Moment hierarchy for the spin-1/2 Heisenberg model on a bond-depleted pyrochlore lattice, J = (1, 0.8, 0.6)

Spins 1/2 sit on an infinite pyrochlore lattice with 1/3 of its bonds removed. Its 3D cell has four sites (A, B1, B2, C), and B2(1,0,0) is B2 shifted by (1,0,0) cells. Each cell's eight bonds form three symmetry classes:
class 1, J₁ = 1: B1–B2, B1–B2(1,0,0) (making chains)
class 2, J₂ = 0.8: A–B1, A–B1(0,−1,1), A–B2, A–B2(1,−1,1) (making sheets)
class 3, J₃ = 0.6: A–C, A–C(0,1,0) (making chains)
H = Σ J Sᵢ·Sⱼ counts each bond once, with ħ = 1. Bound the ground-state energy per site, e.

Bounds and proved ranges are rounded outwards (lower ends down, upper ends up), and a tiny safety margin can shift even round values. Gaps and percentages come from the printed numbers.

Let c₁, c₂, c₃ be the means of ⟨S·S⟩ over each class. Then e = 0.5 c₁ + 0.8 c₂ + 0.3 c₃. Adding angular momenta shows 2c₃ ≥ −1 on a two-arm star (A, C, C(0,1,0)), 2c₁ ≥ −1 on a two-arm star (B1, B2, B2(1,0,0)) and c₁ + 2c₂ ≥ −3/4 on a triangle (A, B1, B2). Multiplying by 0.15, 0.05 and 0.4 and summing gives e ≥ −0.5000.

Any state bounds e from above. These repeat a unit along the given cell vectors, perhaps with commuting or disjoint gates on top, so that interval arithmetic can evaluate them on the infinite lattice.
optimized unit | repeated by | e ≤
four unentangled spins | (1,0,0) (0,1,0) (0,0,1) | −0.24 + 10⁻⁶
four spins with 8 commuting gates exp(−iθSᶻSᶻ), one a bond, in local axes | (1,0,0) (0,1,0) (0,0,1) | −0.3486
one 16-site cluster | (1,0,1) (1,−2,1) (0,1,−2) | −0.3407
one 16-site cluster joined by three 4-site gates | (1,0,1) (1,−2,1) (0,1,−2) | −0.3704

The matrix ⟨P†Q⟩ over any list of operators is positive semidefinite in every state. A ground state averaged over symmetries keeps its energy, so entries can be equated under translations and 4 point operations, and many vanish or coincide by spin symmetries and time reversal. Optimizing over the remaining entries, or moments, is a semidefinite program, whose dual certificate is verified in interval arithmetic. Lists are centred on A, B1 and C, with 1 included, and reach is the sum of an operator's sites' distances from the centre, in bonds. For example, with A, B1, C as sites 0 to 2, the matrix's real part, summed over components, includes
P \ Q | S₀ | S₁ | S₂ | iS₀×S₁ | iS₀×S₂
S₀ | 3/4 | c₂ | c₃ | −c₂ | −c₃
S₁ | c₂ | 3/4 | ⟨S₁·S₂⟩ | c₂ | 0
S₂ | c₃ | ⟨S₁·S₂⟩ | 3/4 | 0 | c₃
iS₀×S₁ | −c₂ | c₂ | 0 | 3/8 − (1/2)c₂ | (1/2)⟨S₁·S₂⟩
iS₀×S₂ | −c₃ | 0 | c₃ | (1/2)⟨S₁·S₂⟩ | 3/8 − (1/2)c₃

rung | operators added (how many at each centre) | moments | e ≥ | relative gap to −0.3704 | uncertified c₁, c₂, c₃ | seconds
1 | Sᵢ to reach 1 (7+5+3) | 12 | −0.7201 | 94% | −0.51, −0.30, −0.75 | <0.1
2 | Sᵢ to reach 3 (49+39+31) | 184 | −0.7201 | 94% | −0.51, −0.30, −0.75 | <0.1
3 | Sᵢ·Sⱼ on bonds to reach 4 (22+22+16) | 285 | −0.5262 | 42% | −0.53, −0.11, −0.58 | 0.1
4 | Sᵢ×Sⱼ on bonds to reach 4 (22+22+16) | 481 | −0.4448 | 20% | −0.39, −0.16, −0.41 | 0.2
5 | rank-2 SᵢSⱼ on bonds to reach 4 (22+22+16) | 481 | −0.4448 | 20% | −0.39, −0.16, −0.41 | 0.2
6 | products of spins two steps apart to reach 2 (69+48+33) | 979 | −0.4315 | 16% | −0.41, −0.13, −0.42 | 0.7
7 | three-spin products to reach 2 (60+24+4) | 1304 | −0.4239 | 14% | −0.41, −0.11, −0.43 | 2
8 | Sᵢ×Sⱼ on bonds to reach 5 (56+46+34); three-spin products to reach 4 (132+120+44) | 4189 | −0.4136 | 12% | −0.40, −0.11, −0.42 | 21
Rank 2 is the symmetric traceless part of the tensor product, and pairs two steps apart get all three products. Three-spin products live on connected triples, as Sᵢ(Sⱼ·Sₖ) and Sᵢ·(Sⱼ×Sₖ). The levels of a two-arm star require 2c₃ ≥ −1, but rungs 1, 2 and 3 have −1.50, −1.50 and −1.16. Rung 4 has −0.82.

Starting from rung 7's −0.4239, each group of operators is either dropped or extended by one shell, and the extensions' gains were used to choose rung 8:
operators | e ≥ if dropped | next reach (how many) | moments | e ≥ if extended
Sᵢ | −0.4329 | 4 (89+91+81) | 2365 | −0.4231
Sᵢ·Sⱼ on bonds | −0.4240 | 5 (56+46+34) | 1772 | −0.4222
Sᵢ×Sⱼ on bonds | −0.4328 | 5 (56+46+34) | 2234 | −0.4179
rank-2 SᵢSⱼ on bonds | −0.4239 | 5 (56+46+34) | 2702 | −0.4239
products of spins two steps apart | −0.4290 | 3 (93+84+33) | 1742 | −0.4217
three-spin products | −0.4315 | 3 (100+72+44) | 1676 | −0.4164
Of the extensions that were run, that of three-spin products gains most, 0.0075 or 14% of that rung's gap. Adding Sᵢ·Sⱼ on bonds gained 0.1939 at first, but only 0.0001 of that is lost by dropping them now.

Rung 8 raises the −0.5000 worked out above to −0.4136, with a separate certificate that isn't printed. So −0.4136 ≤ e ≤ −0.3704, which is 0.1304 to 0.1736 below the unentangled state's −0.24. Diagonalizing 20 sites with periods (1,1,1) (1,−1,0) (1,−2,2) gives an uncertified −0.3917. Minimizing and maximizing a mean under rung 7 and e ≤ −0.3704 bounds it too.
symmetry-averaged mean | rung 8, uncertified | best trial state | proved range
c₁ | −0.400 | −0.372 | −0.468 to −0.183
c₂ | −0.110 | −0.084 | −0.244 to 0.005
c₃ | −0.421 | −0.390 | −0.468 to −0.192
S·S on A–B1(−1,0,0) (2 steps) | 0.022 | not run | −0.184 to 0.239
S·S on A–A(0,1,0) (2 steps) | 0.182 | not run | ≥ −0.274
S·S on A–B1(0,−1,0) (3 steps) | −0.053 | not run | −0.256 to 0.204
S·S on A–C(0,0,1) (3 steps) | −0.101 | not run | not run
S·S on A–A(0,0,1) (4 steps) | 0.075 | not run | not run

At other values of the spin S, rung 7 and a state with commuting gates, its repeating unit and angles chosen afresh for each row, give these bounds, beside the rung's uncertified means, all divided by S²:
S | e/S² ≥ | e/S² ≤ | relative gap | c₁ | c₂ | c₃ | S·S on A–B1(−1,0,0)
1 | −1.3341 | −1.1648 | 15% | −1.15 | −0.47 | −1.30 | 0.26
3/2 | −1.2059 | −1.0945 | 10% | −0.99 | −0.45 | −1.19 | 0.26
2 | −1.1427 | −1.0602 | 7.8% | −0.91 | −0.43 | −1.14 | 0.26
5/2 | −1.1052 | −1.0398 | 6.3% | −0.86 | −0.43 | −1.11 | 0.26
3 | −1.0804 | −1.0263 | 5.3% | −0.83 | −0.42 | −1.09 | 0.25